An acceptor in a spherical valence band without spin–orbit coupling under uniaxial strain

The Luttinger parameters are γ₁ = 1 and γ₂ = γ₃ = 0.4. With spin-1 matrices J, in effective atomic units, H = 1.3p² − 1.2(p·J)² − 0.25J_z² − 1/r. Enclose E, the lowest level with F_z = L_z + J_z = 0 and even parity, in the 3D continuum.

Bounds are rounded outwards (lower ones down, upper ones up). Gaps and percentages come from the printed numbers.

The bands' inverse masses are 0.2 and 2.6. At p = 0 the states J_z = 1, 0, −1 have energies −0.25, 0 and −0.25, so the lowest edge is E₀ = −0.25. The kinetic energy is ½p·Gp for a 9×9 matrix G, whose symmetric choice has eigenvalues −1 (×3), 1.4 (×5) and 5. The momenta commute, so 1.2iε_abc J_c can be added to G_ab for free, which makes them 0.2 (×8) and 7.4.

The kinetic energy is at least 0.1p², and the sector's lowest Coulomb level has n = 1, so E ≥ −1/(2·0.2·1²) − 0.25 ≥ −2.750. From above, the trial function e^(−λr) with nℓ, m, spin = 1s, 0, 0 has ⟨H⟩ = 0.5λ² − λ, and λ = 1 gives E ≤ −0.5.

To prove E ≥ ε, show that H − ε has no negative eigenvalue. For a share t of the kinetic energy, write H − ε = [t(p² + λ²)/2 − 1/r] + W. The bracket is diagonal in the Sturmians, which are Coulomb functions with the common exponent λ and ⟨1/r⟩ = 1. Its entries are tλn − 1, with n = radial nodes + ℓ + 1, so only the first few are negative. W is a sum of squares ‖Xψ‖². Projecting each Xψ on a few Sturmians can only lower it, and leaves a finite matrix (Bazley–Fox).

Take t = 0.19, λ = 4.3 and ε = −2.007, so that W = ½p·(G − 0.19)p + diag(0.00045, 0.25045, 0.00045). Drop the last term, which is positive. Let c₁ to c₁₀ be ψ's coefficients on (nℓ, m, spin) = (1s, 0, 0), (2s, 0, 0), (3s, 0, 0), (3d, 1, −1), (3d, 0, 0), (3d, −1, 1), (4s, 0, 0), (4d, 1, −1), (4d, 0, 0), (4d, −1, 1). The bracket is nonnegative on all others, and on these it gives
  −0.183c₁² + 0.634c₂² + 1.451c₃² + 1.451c₄² + 1.451c₅² + 1.451c₆² + 2.268c₇² + 2.268c₈² + 2.268c₉² + 2.268c₁₀².
Projected on n ≤ 3, the term in p·(G − t)p adds
  1.567(c₁ + (√2/3)c₂ − (√3/3)c₃ + (80√2/81)c₄ − 1.613c₅ + (80√2/81)c₆ − (1/3)c₇ + (80√3/243)c₈ − 0.6584c₉ + (80√3/243)c₁₀)²
  + 1.742(c₂ − (√2/2)c₇ + (40√6/81)c₈ − (80√2/81)c₉ + (40√6/81)c₁₀)²
  + 0.06402(c₄ − (80√3/201)c₅ + (40/67)c₆ + (√6/6)c₈ − 0.2814c₉ + (20√6/201)c₁₀)²
  + 0.04634(c₅ − 0.3838c₆ + (√6/6)c₉ − 0.1567c₁₀)²
  + 0.03438(c₆ + (√6/6)c₁₀)²
  + 0.05335(c₈ − (80√3/201)c₉ + (40/67)c₁₀)²
  + 0.03861(c₉ − 0.3838c₁₀)²
  + 0.02865(c₁₀)².
The sum has the diagonal 1.38, 2.72, 1.97, 4.57, 5.60, 4.57, 3.31, 5.39, 6.42, 5.39. Eliminating c₁₀ down to c₁ gives the pivots 5.39, 4.05, 3.04, 2.47, 4.14, 2.74, 1.99, 1.52, 0.993, 0.016. With no negative pivots, E ≥ −2.007.

Now every square is projected on n ≤ N + 1 and ℓ ≤ max ℓ + 1. The upper bound is Rayleigh–Ritz's on n ≤ N, with its own λ, and both are checked in interval arithmetic.
N | max ℓ | functions | λ | t | lower | upper | gap/binding | seconds, given λ
1 | 0 | 1 | 4 | 0.19 | −1.80 | −0.5 | 0.93 | 0.07
2 | 1 | 2 | 3.5 | 0.198 | −1.75 | −0.5 | 0.89 | 0.08
3 | 2 | 6 | 3.5 | 0.198 | −1.684 | −1.560 | 0.089 | 0.1
5 | 4 | 17 | 3.5 | 0.198 | −1.663 | −1.628 | 0.025 | 0.1
7 | 5 | 31 | 3.5 | 0.198 | −1.6563 | −1.6444 | 0.0085 | 0.1
10 | 6 | 64 | 3.5 | 0.198 | −1.6530 | −1.6482 | 0.0034 | 0.1
14 | 7 | 104 | 3.5 | 0.198 | −1.6516 | −1.64996 | 0.0012 | 0.2
20 | 8 | 200 | 3.5 | 0.198 | −1.65088 | −1.65036 | 3.7e-4 | 0.3
28 | 10 | 358 | 3.5 | 0.198 | −1.65063 | −1.650438 | 1.4e-4 | 0.7
40 | 13 | 634 | 3.5 | 0.198 | −1.650520 | −1.650455 | 4.6e-5 | 2
The binding energy obeys 1.400455 ≤ E₀ − E ≤ 1.400520, and relative gaps use its lower end. The earlier lower bounds fall short of the best upper one by 79% (heaviest mass) and 25% (the worked projection).

Keeping only the lowest angular momenta, at N = 20 and the same λ, with t searched afresh:
max ℓ | its weight in ψ at N = 40 (uncertified) | lower | upper
0 | 0.76297 | −1.75 | −0.4
2 | 0.23682 | −1.65094 | −1.64966
4 | 2.0e-4 | −1.65088 | −1.65036
6 | 1.5e-7 | −1.65088 | −1.65036

The best Ritz function's moments (uncertified), with the first trial's in brackets, are ⟨1/r⟩ ≈ 3.22 (1.00), ⟨r⟩ ≈ 0.525 (1.50), ⟨p²⟩ ≈ 15.3 (1.00) and ⟨J_z²⟩ ≈ 0.153 (0).

Varying the coefficient of J_z²:
coefficient of J_z² | E₀ | binding at least | at most
0 | 0 | 1.6141 | 1.6144
−0.125 | −0.125 | 1.5068 | 1.5071
−0.25 | −0.25 | 1.4004 | 1.4006
−0.5 | −0.5 | 1.1907 | 1.1910
−1 | −1 | 0.7871 | 0.7876

The sector's lowest level of H + gJ_z² is concave in g, and its slope is the mean ⟨J_z²⟩. So the chords between lower bounds at ±g and E ≤ −1.650455 enclose that mean.
g | lower at g | lower at −g | mean ≥ | ≤
0.07 | −1.639990 | −1.661379 | 0.1495 | 0.1561
0.007 | −1.649453 | −1.651603 | 0.143 | 0.164
0.0008 | −1.650398 | −1.650655 | 0.07 | 0.25